¹¹²Sn in the d5/2–g7/2–s1/2–d3/2–h11/2 shell model with pairing and quadrupole forces

¹¹²Sn is modelled as twelve neutrons outside an inert ¹⁰⁰Sn core, in the finite basis of the orbits 1d5/2, 0g7/2, 2s1/2, 1d3/2 and 0h11/2 at ε = 0, 0.2, 2.4, 2.6 and 3 MeV. They interact only through pairing of time-reversed states, with G = 0.2 MeV (so that a J = 0 pair in one orbit gains (j + ½)G), and the force −0.04 MeV·(r₁r₂/b²)² P₂(cos θ₁₂) between distinct nucleons, for oscillator orbitals of length b. Bound the ground-state energy E, the lowest of 1.2×10⁷ levels.

Bounds are rounded outwards (lower ones down, upper ones up). Gaps come from the printed numbers, and each set of other percentages is rounded to sum to 100%, counting any unlisted rest.

Some diagonal elements of the interaction V, in MeV:
d5/2–d5/2, J = 0, 2, 4: −0.88, −0.03, 0.14
d5/2–g7/2, J = 1…6: −0.24, −0.12, 0.05, 0.12, 0.13, −0.10
d5/2–s1/2, J = 2, 3: −0.04, 0.22
g7/2–g7/2, J = 0, 2, 4, 6: −1.09, −0.13, 0.10, 0.10
g7/2–s1/2, J = 3, 4: 0, 0
s1/2–s1/2, J = 0: −0.20
Between J = 0 pairs in d5/2, g7/2, s1/2, d3/2, h11/2, V ≈ [−0.88, −0.72, −0.73, −0.57, −0.85; −0.72, −1.09, −0.40, −0.83, −0.98; −0.73, −0.40, −0.20, −0.60, −0.49; −0.57, −0.83, −0.60, −0.64, −0.69; −0.85, −0.98, −0.49, −0.69, −1.61].

Average over all determinants of (d5/2)⁶ (g7/2)⁶. Pair counts times means of the unrounded V are 15·0.0153 for d5/2–d5/2, 36·0.0034 for d5/2–g7/2 and 15·0.0126 for g7/2–g7/2. With Σε = 1.2, this centroid gives E ≤ 1.75.

H is the sum over 66 pairs of V + (ε₁ + ε₂)/11, whose lowest eigenvalues are at least −3.510 (J = 0⁺), −0.402 (J = 2⁺), −0.343 (J = 0⁺), −0.310 (J = 1⁺) and −0.264 (J = 4⁺). So E ≥ 66·(−3.510) ≥ −231.66. By Yang's bound one pair state holds at most 12·22/(2·32) = 33/8 pairs, so filling the multiplets gives E ≥ (33/8)·(−3.510) + (165/8)·(−0.402) + (33/8)·(−0.343) + (99/8)·(−0.310) + (99/4)·(−0.264) ≥ −34.56.

Minimizing ⟨H⟩ over two-body density matrices that obey necessary conditions gives a lower bound. Coupled to good angular momentum, the matrix has 160 entries. D, Q and G require ⟨O†O⟩ ≥ 0 for O = aa, a†a† and a†a, and T1 and T2 require ⟨O†O + OO†⟩ ≥ 0 for a†a†a† and a†a†a, in blocks labelled by the rank and parity of O. Where a row's optimum clearly violates a block not yet imposed, one is named.
conditions | blocks, largest size | E ≥ | gap | violated eigenvalue | time
D | 17, 9 | −231.61 | 5930% | G(1⁺): −4.6 | 50 ms
DQ | 34, 9 | −231.61 | 5930% | G(1⁺): −4.6 | 0.1 s
DG | 37, 14 | −5.94 | 99% | Q(2⁺): −0.10 | 0.1 s
DQG | 54, 14 | −5.78 | 95% | T2(3/2⁺): −0.25 | 0.2 s
+T1 | 81, 37 | −4.67 | 66% | T2(5/2⁺): −0.11 | 1 s
+T2 | 112, 118 | −3.18 | 27% | – | 15 s
From above, Hartree–Fock (0.2 s) gives 1.24 and seniority 0 (91 states, 0.1 s) gives −2.12. So −3.18 ≤ E ≤ −2.12 MeV, with the lower bound from the +T2 row, whose own certificate isn't printed. Gaps to that upper bound are shares of 3.87 MeV, the trial state's gain below the centroid, and include that state's own error.

In the trial state, the DQG certificate's squares make up its gap of 3.66 MeV (G 60%, D 35%, Q 5%). Of its 20 G blocks, these matter most. Listed, from unrounded values, are the lowest eigenvalue at the DQ optimum, the MeV lost if the block is dropped, its squares' value in the trial state, and the main transitions in its leading square (where that is well determined).
block | eigenvalue | loss | value | transitions
(3⁺) | −4.57 | 1.9 | 0.21 | 68% h11/2→h11/2, 14% g7/2→g7/2, 8% d3/2→g7/2
(1⁺) | −4.65 | 1.9 | 0.14 | 48% h11/2→h11/2, 29% g7/2→g7/2, 18% d5/2→d5/2
(4⁺) | −4.36 | 0.56 | 0.72 | 39% d3/2→d5/2, 29% s1/2→g7/2, 17% d3/2→g7/2
(2⁺) | −4.57 | 0.53 | 0.41 | 40% d3/2→g7/2, 24% d5/2→g7/2, 15% g7/2→d5/2
(3⁻) | −3.58 | 0.28 | 0.06 | 66% h11/2→d5/2, 27% h11/2→g7/2, 5% d5/2→h11/2
(4⁻) | −3.58 | 0.26 | 0.16 | 51% h11/2→d5/2, 34% h11/2→d3/2, 7% d5/2→h11/2
(0⁺) | 3.44 | 0.26 | 0.23 | –
(5⁻) | −3.64 | 0.14 | 0.14 | 48% h11/2→g7/2, 21% h11/2→d3/2, 9% g7/2→h11/2

The orbits' occupations (uncertified), and the number of pairs in the fullest J = 0 state, with I the total spin:
optimum | d5/2 | g7/2 | s1/2 | d3/2 | h11/2 | pairs | ⟨I²⟩
DQ | 2.69 | 3.27 | 0.93 | 1.66 | 3.44 | 66.00 | −2051.7
DQG | 3.52 | 4.68 | 0.53 | 1.01 | 2.26 | 2.93 | 0.02
+T1 | 3.82 | 4.82 | 0.41 | 0.75 | 2.20 | 3.00 | 0.03
+T2 | 4.29 | 5.55 | 0.30 | 0.56 | 1.29 | 2.60 | 2.5
Hartree–Fock | 5.95 | 5.96 | 0.04 | 0.05 | 0 | 0.99 | 7.5
seniority 0 | 4.66 | 5.86 | 0.23 | 0.40 | 0.85 | 2.63 | 0

With ⟨H⟩ ≤ −2.12 added, the last rung proves that the lowest state has, on average, 2.84 to 5.67 nucleons in d5/2, 3.85 to 7.09 in g7/2, 0.00 to 1.10 in s1/2, 0.02 to 1.58 in d3/2 and 0.12 to 2.78 in h11/2. So d5/2 holds at least 0.33 fewer than the 6 of simple filling.